Ground-state bootstrap of an anharmonic well in a magnetic field

A spinless particle of unit mass and charge moves in ℝ², with ħ = 1, in a uniform field B = 3 across the plane. H = ½(p − A)² + V, with A = ½B(−y, x) and
  V = 0.5x² + 0.5y² + 2x²y².
Bound the ground energy E₀ on both sides.

Bounds, including those on trial energies, are rounded outwards (lower ones down, upper ones up). Widths, growth factors and percentages come from the printed numbers, and keep two significant digits.

Expanded,
  H = 0.5p_x² + 0.5p_y² − 1.5xp_y + 1.5yp_x + 2x²y² + 1.625x² + 1.625y².
Means are averaged over the symmetries (x, y) → (−x, −y); y → −y with complex conjugation; (x, y) → (y, −x). The equations of motion are
  i[H, x] = p_x + 1.5y
  i[H, y] = p_y − 1.5x
  i[H, p_x] = 1.5p_y − 4xy² − 3.25x
  i[H, p_y] = −1.5p_x − 4x²y − 3.25y
and stationarity gives
  O = xp_x: ⟨p_x²⟩ + 1.5⟨xp_y⟩ + 1.5⟨yp_x⟩ − 4⟨x²y²⟩ − 3.25⟨x²⟩ = 0
  O = yp_y: ⟨p_y²⟩ − 1.5⟨xp_y⟩ − 1.5⟨yp_x⟩ − 4⟨x²y²⟩ − 3.25⟨y²⟩ = 0
No operator lowers the ground energy, so ⟨O†[H, O]⟩ ≥ 0:
  O = x − iy: −⟨xp_y⟩ + ⟨yp_x⟩ + 1.5⟨x²⟩ + 1.5⟨y²⟩ + 1 ≥ 0
  O = p_x + ip_y: −1.5⟨p_x²⟩ − 1.5⟨p_y²⟩ − 4⟨x²yp_x⟩ + 4⟨xy²p_y⟩ + 3.25⟨xp_y⟩ − 3.25⟨yp_x⟩ + 2⟨x²⟩ + 2⟨y²⟩ + 3.25 ≥ 0
  O = p_x − ip_y: 1.5⟨p_x²⟩ + 1.5⟨p_y²⟩ + 4⟨x²yp_x⟩ − 4⟨xy²p_y⟩ − 3.25⟨xp_y⟩ + 3.25⟨yp_x⟩ + 2⟨x²⟩ + 2⟨y²⟩ + 3.25 ≥ 0
  O = p_x − ix: −⟨p_x²⟩ + 1.5⟨xp_y⟩ − 1.5⟨yp_x⟩ − 4⟨x²y²⟩ − 3.25⟨x²⟩ + 2⟨y²⟩ + 2.125 ≥ 0
  O = p_y − iy: −⟨p_y²⟩ + 1.5⟨xp_y⟩ − 1.5⟨yp_x⟩ − 4⟨x²y²⟩ + 2⟨x²⟩ − 3.25⟨y²⟩ + 2.125 ≥ 0
Products of x and p are Weyl-ordered.

The lowest Landau level and V ≥ 0 give E₀ ≥ 1.5. With mixed moments, H equals 1.801 + 2x²y² + v†Gv, where the positive pivots of G's Gaussian elimination show that it is a sum of squares:
  v = (p_y, ip_x, iy, x), G = [0.5, −0.416, −0.9005, −0.75; −0.416, 0.5, 0.75, 0.9005; −0.9005, 0.75, 1.625, 1.352; −0.75, 0.9005, 1.352, 1.625], pivots ≈ 0.50, 0.15, 0.0032, 0.0032
    v†Gv = 0.5p_x² + 0.5p_y² − 1.5xp_y + 1.5yp_x + 1.625x² + 1.625y² − 1.801
So E₀ ≥ 1.801.

By themselves, squares O†O with O above weight 2 add nothing, since their leading terms can't cancel. They count in the rows that impose both ⟨O†O⟩ ≥ 0 and ⟨O†[H, O]⟩ ≥ 0. The weights are 1 for x and y and 2 for each momentum. The table has the least and greatest ⟨H⟩ that the constraints allow, for all O up to a weight, from exactly checked semidefinite duals. The width between them is relative to E₀ − min V ≈ 1.93.

constraints | free moments | lower | upper | width | seconds
squares only | 5 | 1.802 | none | — | 0.03
both, weight 2 | 5 | 1.802 | 2.69 | 0.46 | 0.06
both, weight 3 | 10 | 1.9233 | 1.969 | 0.024 | 0.1
both, weight 4 | 16 | 1.926346 | 1.92689 | 2.8×10⁻⁴ | 0.2
both, weight 5 | 25 | 1.92636850 | 1.9263716 | 1.6×10⁻⁶ | 0.7
both, weight 6 | 35 | 1.92636874 | 1.92636878 | 2.1×10⁻⁸ | 2

A trial state with 46 oscillator states a mode gives E₀ ≤ 1.92636876. With constraints left out at weight 4, each bound's distance from the opposite end of the best interval, [1.92636874, 1.92636876], grows by the factor in brackets:

restriction | lower | upper
momenta appear in no product | 1.908 (×810) | 2.59 (×1300)
no product of two momenta | 1.92611 (×11) | 1.9276 (×2.4)
no O above weight 2 mixes variables | 1.802 (×5500) | 2.33 (×770)
⟨O†[H, O]⟩ ≥ 0 only to weight 3, stationarity kept | 1.9233 (×130) | 1.969 (×82)
⟨O†O⟩ only to weight 3 | 1.92543 (×41) | 1.9294 (×5.8)

With ⟨H⟩ at most the trial state's energy, the constraints bound other means, beside uncertified values.

mean of | certified at weight 4 | an optimum with squares only
L = xp_y − yp_x | [0.01201, 0.01238] | 0 within 10⁻⁴
x² + y² | [0.50071, 0.50100] | 0.55
(x² + y²)² | [0.50059, 0.50105] | not fixed

The trial states (x + iy)ᵐ exp(−(x² + y²)/4v) have energies
  m = 0: 0.25/v + 3.25v + 2v² ≤ 1.937 at v = 0.24
  m = 1: 0.5/v − 1.5 + 6.5v + 6v² ≤ 2.487 at v = 0.23
At B = 0, weight 4 and a trial state put the ground energy in [1.280762, 1.280814], so the diamagnetic shift is in [0.6455547, 0.6456068]. Keeping the zero-field state adds B²⟨x² + y²⟩/8 ≈ 0.785, which is 22% above the shift's upper bound. In other fields, at weight 4:

B | E₀ | ⟨xp_y − yp_x⟩
1.5 | [1.46319, 1.46397] | [0.0092, 0.0102]
4.5 | [2.53446, 2.53482] | [0.0105, 0.0122]
6 | [3.20783, 3.20807] | [0.0086, 0.0102]